A rational local energy for a Coulomb-plus-quadratic potential on the half-line

(a) A particle on the half-line x > 0, with ψ(0) = 0, has H = −d²/dx² + V with V = x²/4 − 1/x (ħ²/2m = 1). E₀ is its lowest energy. Bound E₀ by Barta's inequality, with a polynomial factor in the positive function, and by a trial state.
(b) As in (a), with V = x²/4 − 2/x.
(c) As in (a), with V = x²/4 − 6/x.

Bounds are rounded outwards (lower ones down, upper ones up). Gaps and percentages come from the rounded numbers as printed.

(a) Writing ψ = xf(x) makes f a radial function in 3 dimensions, with ∇²f = f″ + 2f′/x and weight x².

If f > 0 and U = Hf/f, the energy of any gf is ∫f²(g′² + Ug²) with the same weight, so E₀ ≥ inf U.

Take f = φ = e^(−x). Then
  f′/φ = −1
  ∇²f/φ = 1 − 2/x
  U = x²/4 − 1 + 1/x
  x(U − 1/6) = x³/4 − 7x/6 + 1 = (x − 5/4)²(x/4 + 5/8) + x/192 + 3/128 ≥ 0
so E₀ ≥ 1/6 > 0.166.

Take f = (1 + 3x/4)φ with φ = e^(−5x/4). Then
  f′/φ = −15x/16 − 1/2
  ∇²f/φ = 75x/64 − 35/16 − 1/x
  U = (3x³/16 + x²/4 − 75x/64 + 23/16)/(1 + 3x/4)
  (3x + 4)(U − 3/8) = 3x³/4 + x² − 93x/16 + 17/4 = (x − 5/4)²(3x/4 + 383/192) + (169/192)(x − 59/52)² ≥ 0
so E₀ ≥ 3/8 = 0.375.

Take f = (1 + 11x/10 + 9x²/10)φ with φ = e^(−9x/5). Then
  f′/φ = −81x²/50 − 9x/50 − 7/10
  ∇²f/φ = 729x²/250 − 1539x/250 + 18/25 − 7/(5x)
  U = (9x⁴/40 + 11x³/40 − 1333x²/500 + 657x/125 − 91/50 + 2/(5x))/(1 + 11x/10 + 9x²/10)
  x(9x² + 11x + 10)(U − 1/2) = 9x⁵/4 + 11x⁴/4 − 779x³/25 + 2353x²/50 − 116x/5 + 4 = (x − 3/2)²[(17956/2025)(x − 30/67)² + 9x³/4 + 2563x²/4050] + 2357x³/10800 + 17x²/200 ≥ 0
so E₀ ≥ 1/2 = 0.5.

Upper bound, from the last function. Averaging over the normalized φ², ⟨xⁿ⁺¹⟩/⟨xⁿ⟩ = 5(n + 3)/18, so ⟨1/x⟩ = 9/5, ⟨x⟩ = 5/6, ⟨x²⟩ = 25/27, ⟨x³⟩ = 625/486, ⟨x⁴⟩ = 3125/1458, ⟨x⁵⟩ = 109375/26244 and ⟨x⁶⟩ = 546875/59049. Then
  norm = ⟨81x⁴/100 + 99x³/50 + 301x²/100 + 11x/5 + 1⟩ = 125/72 + 275/108 + 301/108 + 11/6 + 1 = 713/72
  kinetic = ⟨6561x⁴/2500 + 729x³/1250 + 5751x²/2500 + 63x/250 + 49/100⟩ = 45/8 + 3/4 + 213/100 + 21/100 + 49/100 = 1841/200
  potential = ⟨81x⁶/400 + 99x⁵/200 + 301x⁴/400 − 13x³/50 − 173x²/100 − 301x/100 − 11/5 − 1/x⟩ = 21875/11664 + 48125/23328 + 37625/23328 − 325/972 − 173/108 − 301/120 − 11/5 − 9/5 = −10546/3645
and E₀ ≤ (1841/200 − 10546/3645)/(713/72) < 0.638.

So 0.500 ≤ E₀ ≤ 0.638, a gap of 13% of the kinetic energy (1.05). Numerically (uncertified) E₀ ≈ 0.6119. On the same scale the lower bounds 0.166, 0.375 and 0.500 miss it by 42%, 23% and 11%, and the upper by 2.5%.

(b) Take f = φ = e^(−5x/4). Then
  f′/φ = −5/4
  ∇²f/φ = 25/16 − 5/(2x)
  U = x²/4 − 25/16 + 1/(2x)
  x(U + 13/16) = x³/4 − 3x/4 + 1/2 = (x − 1)²(x/4 + 1/2) ≥ 0
so E₀ ≥ −13/16 > −0.813.

Take f = (1 + x/2)φ with φ = e^(−3x/2). Then
  f′/φ = −3x/4 − 1
  ∇²f/φ = 9x/8 − 3/4 − 2/x
  U = (x³/8 + x²/4 − 9x/8 − 1/4)/(1 + x/2)
  (x + 2)(U + 27/40) = x³/4 + x²/2 − 63x/40 + 17/20 = (1/4)x(x − 1)² + (x − 73/80)² + 111/6400 ≥ 0
so E₀ ≥ −27/40 = −0.675.

Take f = (1 + 19x/20 + x²/2)φ with φ = e^(−2x). Then
  f′/φ = −x² − 9x/10 − 21/20
  ∇²f/φ = 2x² − 11x/5 − 3/5 − 21/(10x)
  U = (x⁴/8 + 19x³/80 − 7x²/4 + 6x/5 − 13/10 + 1/(10x))/(1 + 19x/20 + x²/2)
  x(10x² + 19x + 20)(U + 29/50) = 5x⁵/2 + 19x⁴/4 − 146x³/5 + 1751x²/50 − 72x/5 + 2 = (x − 6/5)²[(x − 1/3)²(5x/2 + 1319/108) + 29x/162 + 31/972] + 11x⁴/54 + 53x³/270 ≥ 0
so E₀ ≥ −29/50 = −0.58.

Upper bound, from the last function. Averaging over the normalized φ², ⟨xⁿ⁺¹⟩/⟨xⁿ⟩ = (n + 3)/4, so ⟨1/x⟩ = 2, ⟨x⟩ = 3/4, ⟨x²⟩ = 3/4, ⟨x³⟩ = 15/16, ⟨x⁴⟩ = 45/32, ⟨x⁵⟩ = 315/128 and ⟨x⁶⟩ = 315/64. Then
  norm = ⟨x⁴/4 + 19x³/20 + 761x²/400 + 19x/10 + 1⟩ = 45/128 + 57/64 + 2283/1600 + 57/40 + 1 = 16301/3200
  kinetic = ⟨x⁴ + 9x³/5 + 291x²/100 + 189x/100 + 441/400⟩ = 45/32 + 27/16 + 873/400 + 567/400 + 441/400 = 6237/800
  potential = ⟨x⁶/16 + 19x⁵/80 + 761x⁴/1600 − x³/40 − 33x²/20 − 761x/200 − 19/5 − 2/x⟩ = 315/1024 + 1197/2048 + 6849/10240 − 3/128 − 99/80 − 2283/800 − 19/5 − 4 = −8283/800
and E₀ ≤ (6237/800 − 8283/800)/(16301/3200) = −8184/16301 < −0.502.

So −0.580 ≤ E₀ ≤ −0.502, a gap of 4.7% of the kinetic energy (1.66). Numerically (uncertified) E₀ ≈ −0.5136. On the same scale the lower bounds −0.813, −0.675 and −0.580 miss it by 18%, 9.7% and 4.0%, and the upper by 0.70%.

(c) Take f = φ = e^(−151x/50). Then
  f′/φ = −151/50
  ∇²f/φ = 22801/2500 − 151/(25x)
  U = x²/4 − 22801/2500 + 1/(25x)
  x(U + 4491/500) = x³/4 − 173x/1250 + 1/25 = (x − 2/5)²(x/4 + 271/4000) + (529/4000)(x − 54/115)² ≥ 0
so E₀ ≥ −4491/500 = −8.982.

Take f = (1 + x/5)φ with φ = e^(−16x/5). Then
  f′/φ = −16x/25 − 3
  ∇²f/φ = 256x/125 + 192/25 − 6/x
  U = (x³/20 + x²/4 − 256x/125 − 222/25)/(1 + x/5)
  (x + 5)(U + 1789/200) = x³/4 + 5x²/4 − 259x/200 + 13/40 = (1/4)x(x − 1/2)² + (3/2)(x − 181/400)² + 5717/320000 ≥ 0
so E₀ ≥ −1789/200 = −8.945.

Upper bound. The mean energy of any trial state is at least E₀. The state f = e^(−ax) has ⟨xⁿ⁺¹⟩/⟨xⁿ⟩ = (n + 3)/(2a), and kinetic energy a². So ⟨H⟩ = a² + 3/(4a²) − 6a, which has a minimum near a = 3.03, and a = 91/30 gives E₀ ≤ 8281/900 + 675/8281 − 91/5 < −8.91737.

So −8.94500 ≤ E₀ ≤ −8.91737, a gap of 0.30% of the kinetic energy (9.16). Numerically (uncertified) E₀ ≈ −8.917968. On the same scale the lower bounds −8.98200 and −8.94500 miss it by 0.70% and 0.30%, and the upper by 0.0065%.